Two-electron density-matrix bounds for NSiN⁻, (11e, 10o)

The model geometry is linear, with these bond lengths in Å: each Si–N 1.63. H is the Coulomb Hamiltonian of 11 electrons in the 10 natural orbitals of a ²B₃g CASSCF/cc-pVDZ solution, with 9 inner orbitals (4 ag, 3 b₁u, 1 b₂u, 1 b₃u) kept full. This finite model is defined by its integrals in double precision, and its lower bounds say nothing about the continuum.

Orbitals (D2h labels; main atomic weights):
1 (b₃u): π(Si–N); N 2p 56%, Si 3p 44%
2 (ag): σ(Si–N); N 2p 53%, Si 3s 45%
3 (b₂g): nonbonding π; N 2p 96%
4 (b₁u): σ(Si–N); N 2p 80%, Si 3p 17%
5 (b₂u): π(Si–N); N 2p 53%, Si 3p 47%
6 (b₃g): nonbonding π; N 2p 97%
7 (b₂u): π*(Si–N); Si 3p 52%, N 2p 47%
8 (b₃u): π*(Si–N); Si 3p 55%, N 2p 44%
9 (ag): σ*(Si–N); Si 3s 49%, N 2p 43%
10 (b₁u): σ*(Si–N); Si 3p 40%, N 2p 14%, non-valence 33%

The determinant Φ with occupations |2222210000⟩ and unpaired spins up lies at −397.6320 hartree. E is H's lowest doublet eigenvalue, in millihartree (mEh) from there, and −E will be called the correlation energy. How closely does each positivity condition bound E, and what does it forbid?

Energy bounds are rounded outwards (lower ones down, upper ones up). The gaps and percentages that follow come from the printed numbers, and are rounded down where marked ≥.

⟨H⟩ is linear in the one- and two-electron density matrices (the moments), so its minimum under conditions that every state obeys is a lower bound, here certified in interval arithmetic. The minimizing moments are called the optimum. With annihilators a, occupations n = a†a and their total N, ⟨B†B⟩ ≥ 0 for any linear combination B of monomials aa (D), a†a† (Q) or a†a (G). For aaa (T1) or a†aa (T2), the three-electron terms cancel in ⟨B†B + BB†⟩ ≥ 0. With S_z = S = 1/2, the sum rules are ⟨X(N↑ − 6)⟩ = ⟨X(N↓ − 5)⟩ = ⟨XS₊⟩ = 0 for X = 1 or a†a. They fix 15 ↑↑, 30 ↑↓ and 10 ↓↓ electron pairs, and 6, 20 and 10 hole pairs. The 1,048 distinct moments fill blocks of these sizes.
operators | Ag | B₁g | B₂g | B₃g | Au | B₁u | B₂u | B₃u
D, Q, ΔS_z = 0 | 18 | 10 | 12 | 12 | 8 | 16 | 12 | 12
D, Q, ΔS_z = ±1 | 4 | 5 | 6 | 6 | 4 | 8 | 6 | 6
G, ΔS_z = 0 | 36 | 20 | 24 | 24 | 16 | 32 | 24 | 24
G, ΔS_z = ±1 | 18 | 10 | 12 | 12 | 8 | 16 | 12 | 12
T1, ΔS_z = ±1/2 | 60 | 54 | 57 | 57 | 54 | 60 | 54 | 54
T1, ΔS_z = ±3/2 | 14 | 18 | 16 | 16 | 18 | 14 | 12 | 12
T2, ΔS_z = ±1/2 | 200 | 162 | 181 | 181 | 162 | 200 | 182 | 182
T2, ΔS_z = ±3/2 | 60 | 54 | 57 | 57 | 54 | 60 | 54 | 54

H couples Φ by V = 154 mEh to a function with occupations |2222111000⟩ that lies Δ = 528 above it, so those two alone reach about Δ/2 − √(V² + Δ²/4) = −42. Full CI (3,460 ²B₃g functions) gives a state Ψ with the leading weights |2222210000⟩ 0.833, |2222111000⟩ 0.035, |2212120100⟩ 0.014, |2211210110⟩ 0.013, |2221120010⟩ 0.011, |2222012000⟩ 0.0091 and occupations 1.968, 1.967, 1.935, 1.933, 1.887, 1.017, 0.097, 0.094, 0.088, 0.014. Another doublet lies only about 4.5 mEh higher, so an optimum may resemble a mixture of states more than Ψ. Ψ proves E ≤ −201.96 and is numerically exact, so a lower bound's gap to that is its own slack. Among cheaper upper bounds, CISD (92 functions) gives −172, CISDT (499 functions) gives −188.9 and CISDTQ (1,477 functions) gives −200.18, with excitations counted by orbital occupations.

In the ladder, Pauli caps each spin orbital at one electron. An eigenvalue is the least value of a condition's mean square over B with coefficients of norm 1, and the last column has those below −10⁻⁵ of the next two conditions, at each optimum.
conditions | E ≥ | gap | gap over −E | seconds | eigenvalues
D | −11712 | 11510.04 | 5699% | 1.2 | Q −4.5, G −25
D+Pauli | −9959 | 9757.04 | 4831% | 1.2 | Q −1.0, G −8.7
DQ | −2550 | 2348.04 | 1163% | 1.2 | G −2.9, T1 −0.50
DG | −256.5 | 54.54 | 27% | 1.4 | Q −0.079, T1 −0.078
DQG | −240.6 | 38.64 | 19% | 1.8 | T1 −0.030, T2 −0.031
DQG+T1 | −227.2 | 25.24 | 12% | 3.7 | T2 −0.016
DQG+T2 | −205.00 | 3.04 | 1.5% | 25 | T1 −0.00018
DQG+T1+T2 | −205.00 | 3.04 | 1.5% | 28 | –

D alone lets orbital 4 [σ(Si–N)] hold 5.02 electrons, and Pauli closes 15% of the D gap.

The D+Pauli optimum violates Q, for example on orbital 6 [nonbonding π]. For B = a†₆↑a†₆↓, B†B = (1−n₆↑)(1−n₆↓) = 1 − n₆↑ − n₆↓ + n₆↑n₆↓ has the mean 0.013 in Ψ, but −1.000 in that optimum. In all, Q closes 76% of the D+Pauli gap. Imposing this inequality alone gains next to nothing.

The DQ optimum violates G, for example on orbitals 1, 5 [π(Si–N)] and 7, 8 [π*(Si–N)]. Take B₁ = a†₅↓a₁↓ and B₂ = a†₇↓a₈↓.
rounded mean of | Ψ | DQ
B₁†B₁ = n₁↓(1−n₅↓) = n₁↓ − n₁↓n₅↓ | 0.083 | 0.233
B₂†B₂ = (1−n₇↓)n₈↓ = n₈↓ − n₇↓n₈↓ | 0.043 | −0.048
B₁†B₂ = a†₁↓a₅↓a†₇↓a₈↓ = a†₁↓a†₇↓a₈↓a₅↓ | −0.012 | −0.770
The last column's −0.048 for B₂ is already impossible, and the cross term makes it worse. For B = B₁ + B₂, ⟨B†B⟩ = 0.233 − 0.048 − 2×0.770 = −1.355, against 0.102 in Ψ. In all, G closes 98% of the DQ gap. Imposing this 2×2 block alone gives E ≥ −2531, or 0.8% of the gain from G. All of G on these 4 orbitals gives E ≥ −2475, or 3.2% of that gain.

The DG optimum violates Q, for example on orbitals 1 [π(Si–N)], 3 [nonbonding π], 5 [π(Si–N)] and 6 [nonbonding π]. Take B₁ = a†₃↓a†₆↓ and B₂ = a†₁↓a†₅↓.
rounded mean of | Ψ | DG
B₁†B₁ = (1−n₃↓)(1−n₆↓) = 1 − n₃↓ − n₆↓ + n₃↓n₆↓ | 0.023 | 0.069
B₂†B₂ = (1−n₁↓)(1−n₅↓) = 1 − n₁↓ − n₅↓ + n₁↓n₅↓ | 0.002 | 0.034
B₁†B₂ = a₆↓a₃↓a†₁↓a†₅↓ = a†₁↓a†₅↓a₆↓a₃↓ | −0.002 | −0.094
In the last column the cross term's size exceeds the Cauchy–Schwarz limit √(0.069×0.034) = 0.048. For B = B₁ + B₂, ⟨B†B⟩ = 0.069 + 0.034 − 2×0.094 = −0.085, against 0.021 in Ψ. In all, Q closes 29% of the DG gap. Imposing this 2×2 block alone gains next to nothing. All of Q on these 4 orbitals gives E ≥ −255.8, or 4.4% of the gain from Q.

The DQG optimum violates T1, for example on orbitals 1 [π(Si–N)], 3 [nonbonding π] and 8 [π*(Si–N)]. For B = a₈↓a₃↓a₁↓ (braces are anticommutators), {B†, B} = n₁↓n₃↓n₈↓ + (1−n₁↓)(1−n₃↓)(1−n₈↓) = 1 − n₁↓ − n₃↓ − n₈↓ + n₁↓n₃↓ + n₁↓n₈↓ + n₃↓n₈↓ has the mean 0.002 in Ψ, but −0.027 in that optimum. In all, T1 closes 35% of the DQG gap. Imposing this inequality alone gives E ≥ −240.3, or 2.2% of the gain from T1. All of T1 on these 3 orbitals gives E ≥ −239.5, or 8.2% of that gain.

The DQG optimum violates T2, for example on orbitals 3 [nonbonding π] and 7, 8 [π*(Si–N)]. For B = a†₇↑a₈↓a₃↓, {B†, B} = n₃↓(1−n₇↑)n₈↓ + (1−n₃↓)n₇↑(1−n₈↓) = n₇↑ − n₃↓n₇↑ + n₃↓n₈↓ − n₇↑n₈↓ has the mean 0.011 in Ψ, but −0.012 in that optimum. In all, T2 closes 92% of the DQG gap. Imposing this inequality alone gains next to nothing. All of T2 on these 3 orbitals gains next to nothing.

The DQG+T1 optimum violates T2, for example on orbitals 1 [π(Si–N)], 3 [nonbonding π], 5 [π(Si–N)] and 7, 8 [π*(Si–N)]. Take B₁ = a†₇↓a₃↑a₁↑ and B₂ = a†₅↓a₈↑a₃↑.
rounded mean of | Ψ | DQG+T1
{B₁†, B₁} = n₁↑n₃↑(1−n₇↓) + (1−n₁↑)(1−n₃↑)n₇↓ = n₇↓ + n₁↑n₃↑ − n₁↑n₇↓ − n₃↑n₇↓ | 0.9281 | 0.9115
{B₂†, B₂} = n₃↑(1−n₅↓)n₈↑ + (1−n₃↑)n₅↓(1−n₈↑) | 0.0056 | 0.0034
{B₁†, B₂} = −[n₃↑ + (1−n₃↑)]a†₁↑a†₅↓a₈↑a₇↓ = −a†₁↑a†₅↓a₈↑a₇↓ | −0.0522 | −0.0680
In the last column the cross term's size exceeds the Cauchy–Schwarz limit √(0.9115×0.0034) = 0.0557. For B = B₁ + 10B₂, ⟨B†B + BB†⟩ = 0.9115 + 100×0.0034 − 20×0.0680 = −0.1085, against 0.4441 in Ψ. In all, T2 closes 88% of the DQG+T1 gap. Imposing this 2×2 block alone gains next to nothing. All of T2 on these 5 orbitals gains next to nothing.

The optima's moments, here and above, are uncertified. In this selection, n with no arrow counts both spins, and S is an orbital's spin.
rounded mean of | Ψ | DQG+T1+T2 | DQG+T1 | DQG | DQ
n₁ | 1.968 | 1.953 | 1.913 | 1.901 | 1.279
n₂ | 1.967 | 1.965 | 1.958 | 1.955 | 1.298
n₃ | 1.935 | 1.824 | 1.633 | 1.559 | 1.009
n₄ | 1.933 | 1.931 | 1.923 | 1.926 | 0.948
n₅ | 1.887 | 1.889 | 1.886 | 1.888 | 1.316
n₆ | 1.017 | 1.124 | 1.330 | 1.394 | 1.011
n₇ | 0.097 | 0.104 | 0.117 | 0.132 | 1.168
n₈ | 0.094 | 0.101 | 0.107 | 0.115 | 1.151
n₉ | 0.088 | 0.093 | 0.117 | 0.110 | 1.259
n₁₀ | 0.014 | 0.015 | 0.017 | 0.021 | 0.561
a†₇↑a†₇↓a₅↓a₅↑ | −0.096 | −0.095 | −0.101 | −0.112 | −0.072
a†₈↑a†₈↓a₃↓a₃↑ | −0.094 | −0.089 | −0.089 | −0.093 | 0.136
a†₉↑a†₉↓a₄↓a₄↑ | −0.093 | −0.095 | −0.106 | −0.113 | 0.095
S₃·S₈ | −0.027 | −0.027 | −0.026 | −0.025 | 0.067
S₄·S₉ | −0.023 | −0.022 | −0.021 | −0.021 | −0.038

So −205.00 ≤ E ≤ −201.96. CISD provably holds at least 172/240.6 ≥ 71.4% of the correlation energy by DQG, and 172/205.00 ≥ 83.9% by DQG+T1+T2.